Supersymmetric fermions on a graph of seven sites and eight bonds

Spinless fermions may not occupy both ends of a bond, and the bonds are 1–2, 1–3, 2–3, 3–4, 3–5, 3–6, 4–5, 6–7. Pᵢ projects on the states with all neighbours of i empty, and H = Σᵢ λᵢ²Pᵢ + Σ λᵢλⱼ(Pᵢc†ᵢcⱼPⱼ + h.c.), the second sum over bonds. Find the lowest eigenvalue E₀, and the particle numbers N at which it occurs, for
  (a) λ = (1, 1, 1, 1, 1, 3, 1)
  (b) λ = (1, 1, 1, 1, 1, 1, 1)
  (c) λ = (1, 1, 3, 1, 1, 3, 3)

(a) Q = Σ λᵢcᵢPᵢ has Q² = 0 and QQ† + Q†Q = H. So H ≥ 0, and Q pairs every state of positive energy with one of the other parity. Counting configurations by N gives Witten's index 1 − 7 + 13 − 8 = −1, so E₀ = 0. With kets listing the occupied sites, created in ascending order, Q|i⟩ = λᵢ|∅⟩ and
  Q|14⟩ = −|1⟩ + |4⟩; Q|15⟩ = −|1⟩ + |5⟩; Q|16⟩ = −3|1⟩ + |6⟩; Q|17⟩ = −|1⟩ + |7⟩; Q|24⟩ = −|2⟩ + |4⟩; Q|25⟩ = −|2⟩ + |5⟩; Q|26⟩ = −3|2⟩ + |6⟩; Q|27⟩ = −|2⟩ + |7⟩; Q|37⟩ = −|3⟩ + |7⟩; Q|46⟩ = −3|4⟩ + |6⟩; Q|47⟩ = −|4⟩ + |7⟩; Q|56⟩ = −3|5⟩ + |6⟩; Q|57⟩ = −|5⟩ + |7⟩
  Q|146⟩ = 3|14⟩ − |16⟩ + |46⟩; Q|147⟩ = |14⟩ − |17⟩ + |47⟩; Q|156⟩ = 3|15⟩ − |16⟩ + |56⟩; Q|157⟩ = |15⟩ − |17⟩ + |57⟩; Q|246⟩ = 3|24⟩ − |26⟩ + |46⟩; Q|247⟩ = |24⟩ − |27⟩ + |47⟩; Q|256⟩ = 3|25⟩ − |26⟩ + |56⟩; Q|257⟩ = |25⟩ − |27⟩ + |57⟩
On N = 1 to 3, Q has the ranks 1, 6, 7, whatever the λ, as rescaling each ket by the product of its λᵢ shows. A sector has as many zero-energy states as configurations, minus the ranks of Q into it and out of it. At N = 3 the number of zero-energy states is 8 − 7 = 1, namely −|146⟩ + 3|147⟩ + |156⟩ − 3|157⟩ + |246⟩ − 3|247⟩ − |256⟩ + 3|257⟩. On that state Q gives the coefficients −3 + 3 on |14⟩, 3 − 3 on |15⟩, 1 − 1 on |16⟩, −3 + 3 on |17⟩, 3 − 3 on |24⟩, −3 + 3 on |25⟩, −1 + 1 on |26⟩, 3 − 3 on |27⟩, −1 + 1 on |46⟩, 3 − 3 on |47⟩, 1 − 1 on |56⟩, −3 + 3 on |57⟩, and Q† finds no free site. All these sums vanish. So E₀ = 0, and it occurs only at N = 3.

(b) Now
  Q|14⟩ = −|1⟩ + |4⟩; Q|15⟩ = −|1⟩ + |5⟩; Q|16⟩ = −|1⟩ + |6⟩; Q|17⟩ = −|1⟩ + |7⟩; Q|24⟩ = −|2⟩ + |4⟩; Q|25⟩ = −|2⟩ + |5⟩; Q|26⟩ = −|2⟩ + |6⟩; Q|27⟩ = −|2⟩ + |7⟩; Q|37⟩ = −|3⟩ + |7⟩; Q|46⟩ = −|4⟩ + |6⟩; Q|47⟩ = −|4⟩ + |7⟩; Q|56⟩ = −|5⟩ + |6⟩; Q|57⟩ = −|5⟩ + |7⟩
  Q|146⟩ = |14⟩ − |16⟩ + |46⟩; Q|147⟩ = |14⟩ − |17⟩ + |47⟩; Q|156⟩ = |15⟩ − |16⟩ + |56⟩; Q|157⟩ = |15⟩ − |17⟩ + |57⟩; Q|246⟩ = |24⟩ − |26⟩ + |46⟩; Q|247⟩ = |24⟩ − |27⟩ + |47⟩; Q|256⟩ = |25⟩ − |26⟩ + |56⟩; Q|257⟩ = |25⟩ − |27⟩ + |57⟩
On N = 1 to 3, Q has the ranks 1, 6, 7. At N = 3 the number of zero-energy states is 8 − 7 = 1, namely −|146⟩ + |147⟩ + |156⟩ − |157⟩ + |246⟩ − |247⟩ − |256⟩ + |257⟩. On that state Q gives the coefficients −1 + 1 on |14⟩, 1 − 1 on |15⟩, 1 − 1 on |16⟩, −1 + 1 on |17⟩, 1 − 1 on |24⟩, −1 + 1 on |25⟩, −1 + 1 on |26⟩, 1 − 1 on |27⟩, −1 + 1 on |46⟩, 1 − 1 on |47⟩, 1 − 1 on |56⟩, −1 + 1 on |57⟩, and Q† finds no free site. All these sums vanish. So E₀ = 0, and it occurs only at N = 3.

(c) Now
  Q|14⟩ = −|1⟩ + |4⟩; Q|15⟩ = −|1⟩ + |5⟩; Q|16⟩ = −3|1⟩ + |6⟩; Q|17⟩ = −3|1⟩ + |7⟩; Q|24⟩ = −|2⟩ + |4⟩; Q|25⟩ = −|2⟩ + |5⟩; Q|26⟩ = −3|2⟩ + |6⟩; Q|27⟩ = −3|2⟩ + |7⟩; Q|37⟩ = −3|3⟩ + 3|7⟩; Q|46⟩ = −3|4⟩ + |6⟩; Q|47⟩ = −3|4⟩ + |7⟩; Q|56⟩ = −3|5⟩ + |6⟩; Q|57⟩ = −3|5⟩ + |7⟩
  Q|146⟩ = 3|14⟩ − |16⟩ + |46⟩; Q|147⟩ = 3|14⟩ − |17⟩ + |47⟩; Q|156⟩ = 3|15⟩ − |16⟩ + |56⟩; Q|157⟩ = 3|15⟩ − |17⟩ + |57⟩; Q|246⟩ = 3|24⟩ − |26⟩ + |46⟩; Q|247⟩ = 3|24⟩ − |27⟩ + |47⟩; Q|256⟩ = 3|25⟩ − |26⟩ + |56⟩; Q|257⟩ = 3|25⟩ − |27⟩ + |57⟩
On N = 1 to 3, Q has the ranks 1, 6, 7. At N = 3 the number of zero-energy states is 8 − 7 = 1, namely −|146⟩ + |147⟩ + |156⟩ − |157⟩ + |246⟩ − |247⟩ − |256⟩ + |257⟩. On that state Q gives the coefficients −3 + 3 on |14⟩, 3 − 3 on |15⟩, 1 − 1 on |16⟩, −1 + 1 on |17⟩, 3 − 3 on |24⟩, −3 + 3 on |25⟩, −1 + 1 on |26⟩, 1 − 1 on |27⟩, −1 + 1 on |46⟩, 1 − 1 on |47⟩, 1 − 1 on |56⟩, −1 + 1 on |57⟩, and Q† finds no free site. All these sums vanish. So E₀ = 0, and it occurs only at N = 3.